Order of two Bloch levels at L in a face-centred cubic lattice with space group Fd3̄

A particle in the infinite continuum has H = −∇² + V, with

V = 2 C₁ + 0.3 C₂
C₁ = sin(x + y) sin z + cos(x − y) cos z
C₂ = cos(5x + y + 3z) − cos(5x + y − 3z) + cos(5x − y + 3z) + cos(5x − y − 3z) + cyclic

Lengths are in units of a/2π and energies of (2πħ/a)²/2m, for a cube of side a. Reciprocal vectors G = (h, j, l) have integer entries that are all even or all odd, and |G|² = h² + j² + l².

At Bloch vector k = (1/2, 1/2, 1/2), sector A is odd under (x, y, z) → (−y, −z, −x). Sector B is even under (−y, −z, −x). Bound their lowest levels, E_A and E_B, and Δ = E_B − E_A. “+ cyclic” adds the two images, under x → y → z → x, of all the terms before it in its sum.

Bounds are rounded outwards (lower ones down, upper ones up), and each term in a sum's upper bound is rounded up. Percentages, and bounds on Δ for this V, come from the printed numbers.

Term by term V ≥ −(2×2 + 0.3×12) = −7.6, and subdividing the cell proves V ≥ v = −5.38.

Sector A has symmetrized waves of kinetic energy 0.75, 2.75, 4.75, …, of which twelve are needed.

function | kinetic energy t | mean square
f₁ = sin(x/2 + y/2 + z/2) | 0.75 | 1/2
f₂ = sin(3x/2 − y/2 − z/2) + cyclic | 2.75 | 3/2
f₃ = sin(3x/2 + 3y/2 − z/2) + cyclic | 4.75 | 3/2
f₄ = sin(3x/2 + 3y/2 + 3z/2) | 6.75 | 1/2
f₅ = sin(9x/2 + y/2 + 5z/2) + cyclic | 26.75 | 3/2
f₆ = sin(9x/2 − 3y/2 + 5z/2) + cyclic | 28.75 | 3/2
f₇ = sin(9x/2 + y/2 − 7z/2) + cyclic | 32.75 | 3/2
f₈ = sin(9x/2 − 3y/2 − 7z/2) + cyclic | 34.75 | 3/2
f₉ = sin(11x/2 − y/2 − 5z/2) + cyclic | 36.75 | 3/2
f₁₀ = sin(11x/2 + 3y/2 − 5z/2) + cyclic | 38.75 | 3/2
f₁₁ = sin(11x/2 − y/2 + 7z/2) + cyclic | 42.75 | 3/2
f₁₂ = sin(11x/2 + 3y/2 + 7z/2) + cyclic | 44.75 | 3/2

C₁f₁ = (1/4) f₁ + (1/4) f₂ + (1/4) f₃ − (1/4) f₄
C₂f₁ = −(1/2) f₅ − (1/2) f₆ + (1/2) f₇ − (1/2) f₈ + (1/2) f₉ − (1/2) f₁₀ + (1/2) f₁₁ + (1/2) f₁₂
Vf₁ = 0.5 f₁ + 0.5 f₂ + 0.5 f₃ − 0.5 f₄ − 0.15 f₅ − 0.15 f₆ + 0.15 f₇ − 0.15 f₈ + 0.15 f₉ − 0.15 f₁₀ + 0.15 f₁₁ + 0.15 f₁₂

So f₁ has energy θ = 0.75 + 0.5 = 1.25, and squared couplings (after normalization) w₂ = 0.5²×3 = 0.75, w₃ = 0.5²×3 = 0.75, w₄ = 0.5² = 0.25, w₅ = 0.15²×3 = 0.0675, w₆ = 0.15²×3 = 0.0675, w₇ = 0.15²×3 = 0.0675, w₈ = 0.15²×3 = 0.0675, w₉ = 0.15²×3 = 0.0675, w₁₀ = 0.15²×3 = 0.0675, w₁₁ = 0.15²×3 = 0.0675 and w₁₂ = 0.15²×3 = 0.0675. W = V − v is nonnegative with mean 5.88 in f₁, so Cauchy–Schwarz gives W ≥ |Wf₁⟩⟨Wf₁|/⟨f₁, Wf₁⟩ (Aronszajn). This rank-one term lifts the lowest level of −∇² + v from −4.63 to at least E, for any E between that and the next level, −2.63, at which Σ w/(t + v − E) ≤ 5.88²/(E + 4.63) − 5.88. At E = −2.7 the left side is 0.75/0.07 + 0.75/2.07 + 0.25/4.07 + 0.0675/24.07 + 0.0675/26.07 + 0.0675/30.07 + 0.0675/32.07 + 0.0675/34.07 + 0.0675/36.07 + 0.0675/40.07 + 0.0675/42.07 ≤ 10.715 + 0.363 + 0.062 + 0.003 + 0.003 + 0.003 + 0.003 + 0.002 + 0.002 + 0.002 + 0.002 = 11.160 and the right is at least 12.034, so E_A ≥ −2.7. V averages −1 in f₂, so f₁ + u f₂ has energy (1.25 + 3 u + 5.25 u²)/(1 + 3 u²), and u = −0.43 gives E_A ≤ 0.60.

Sector B starts at t = 0.75, 2.75, 4.75, …, of which twelve are needed.

function | t | mean square
g₁ = cos(x/2 + y/2 + z/2) | 0.75 | 1/2
g₂ = cos(3x/2 − y/2 − z/2) + cyclic | 2.75 | 3/2
g₃ = cos(3x/2 + 3y/2 − z/2) + cyclic | 4.75 | 3/2
g₄ = cos(3x/2 + 3y/2 + 3z/2) | 6.75 | 1/2
g₅ = cos(9x/2 + y/2 + 5z/2) + cyclic | 26.75 | 3/2
g₆ = cos(9x/2 − 3y/2 + 5z/2) + cyclic | 28.75 | 3/2
g₇ = cos(9x/2 + y/2 − 7z/2) + cyclic | 32.75 | 3/2
g₈ = cos(9x/2 − 3y/2 − 7z/2) + cyclic | 34.75 | 3/2
g₉ = cos(11x/2 − y/2 − 5z/2) + cyclic | 36.75 | 3/2
g₁₀ = cos(11x/2 + 3y/2 − 5z/2) + cyclic | 38.75 | 3/2
g₁₁ = cos(11x/2 − y/2 + 7z/2) + cyclic | 42.75 | 3/2
g₁₂ = cos(11x/2 + 3y/2 + 7z/2) + cyclic | 44.75 | 3/2

C₁g₁ = −(1/4) g₁ + (1/4) g₂ + (1/4) g₃ − (1/4) g₄
C₂g₁ = (1/2) g₅ + (1/2) g₆ − (1/2) g₇ + (1/2) g₈ + (1/2) g₉ − (1/2) g₁₀ + (1/2) g₁₁ + (1/2) g₁₂
Vg₁ = −0.5 g₁ + 0.5 g₂ + 0.5 g₃ − 0.5 g₄ + 0.15 g₅ + 0.15 g₆ − 0.15 g₇ + 0.15 g₈ + 0.15 g₉ − 0.15 g₁₀ + 0.15 g₁₁ + 0.15 g₁₂

Here θ = 0.75 − 0.5 = 0.25, and w₂ = 0.5²×3 = 0.75, w₃ = 0.5²×3 = 0.75, w₄ = 0.5² = 0.25, w₅ = 0.15²×3 = 0.0675, w₆ = 0.15²×3 = 0.0675, w₇ = 0.15²×3 = 0.0675, w₈ = 0.15²×3 = 0.0675, w₉ = 0.15²×3 = 0.0675, w₁₀ = 0.15²×3 = 0.0675, w₁₁ = 0.15²×3 = 0.0675 and w₁₂ = 0.15²×3 = 0.0675. Now W has mean 4.88, and E = −2.74 lies between −4.63 and −2.63. The sum is 0.75/0.11 + 0.75/2.11 + 0.25/4.11 + 0.0675/24.11 + 0.0675/26.11 + 0.0675/30.11 + 0.0675/32.11 + 0.0675/34.11 + 0.0675/36.11 + 0.0675/40.11 + 0.0675/42.11 ≤ 6.819 + 0.356 + 0.061 + 0.003 + 0.003 + 0.003 + 0.003 + 0.002 + 0.002 + 0.002 + 0.002 = 7.256, against 4.88²/1.89 − 4.88 ≥ 7.72, so E_B ≥ −2.74. V averages 1 in g₂, so g₁ + u g₂ has energy (0.25 + 3 u + 11.25 u²)/(1 + 3 u²), and u = −0.14 gives E_B ≤ 0.05.

So far −3.34 ≤ Δ ≤ 2.75, which leaves the order open. Now let P project on a sector's n functions of least kinetic energy, listed above or not. Ritz's upper bound ignores the rest. Schur's lower bound keeps the couplings to them, but lowers V to −5.38 among them. Aronszajn's lowers W = V + 5.38 ≥ 0 to WP(PWP)⁻¹PW, and also bounds the second level, which Temple's inequality needs.

sector | n | Ritz (upper) | Schur | Aronszajn | Temple | (upper − best lower)/splitting | time
A | 1 | 1.25 | −2.84 | −2.70 | no bound | 588% | 5 ms
A | 3 | 0.56 | 0.26 | 0.28 | −2.07 | 42% | 5 ms
A | 7 | 0.497 | 0.451 | 0.453 | 0.014 | 6.5% | 6 ms
A | 17 | 0.484 | 0.464 | 0.464 | 0.107 | 3.0% | 9 ms
A | 40 | 0.4741 | 0.4664 | 0.4664 | 0.2781 | 1.1% | 19 ms
A | 94 | 0.467266 | 0.467236 | 0.467236 | 0.465965 | 0.0045% | 83 ms
A | 180 | 0.46723917 | 0.46723820 | 0.46723820 | 0.46716357 | 0.00014% | 0.2 s
B | 1 | 0.25 | −2.91 | −2.74 | no bound | 445% | 5 ms
B | 3 | −0.14 | −0.33 | −0.32 | −0.79 | 27% | 6 ms
B | 7 | −0.184 | −0.210 | −0.209 | −0.340 | 3.7% | 8 ms
B | 17 | −0.188 | −0.207 | −0.207 | −0.331 | 2.8% | 12 ms
B | 40 | −0.1975 | −0.2058 | −0.2057 | −0.2722 | 1.2% | 23 ms
B | 94 | −0.204715 | −0.204746 | −0.204746 | −0.205222 | 0.0046% | 65 ms
B | 180 | −0.2047426 | −0.2047439 | −0.2047439 | −0.2047762 | 0.00019% | 0.2 s

Hence −0.67198307 ≤ Δ ≤ −0.67198080, and B is lower. Among all the levels at this k (uncertified), E_A is band 2 and E_B is band 1.

First-order perturbation theory gives Δ = −1. Second order gives 1.25 − 0.75/2 − 0.75/4 − 0.25/6 − 0.0675/26 − 0.0675/28 − 0.0675/32 − 0.0675/34 − 0.0675/36 − 0.0675/38 − 0.0675/42 − 0.0675/44 ≈ 0.630 for A, which is provably too high, by about 24% of |Δ|. For B it gives 0.25 − 0.75/2 − 0.75/4 − 0.25/6 − 0.0675/26 − 0.0675/28 − 0.0675/32 − 0.0675/34 − 0.0675/36 − 0.0675/38 − 0.0675/42 − 0.0675/44 ≈ −0.370, which is provably too low, by about 25% of |Δ|.

By Hellmann–Feynman, ⟨C⟩ is a level's slope in that term's amplitude. The means in the converged states are uncertified, and the last column is proved.

term | mean in f₁ | in state A | in g₁ | in state B | Δ without the term
C₁ | 1/4 | −0.52 | −1/4 | −0.63 | [−0.000074, −0.000071]
C₂ | 0 | −0.11 | 0 | −0.11 | [−0.673, −0.672]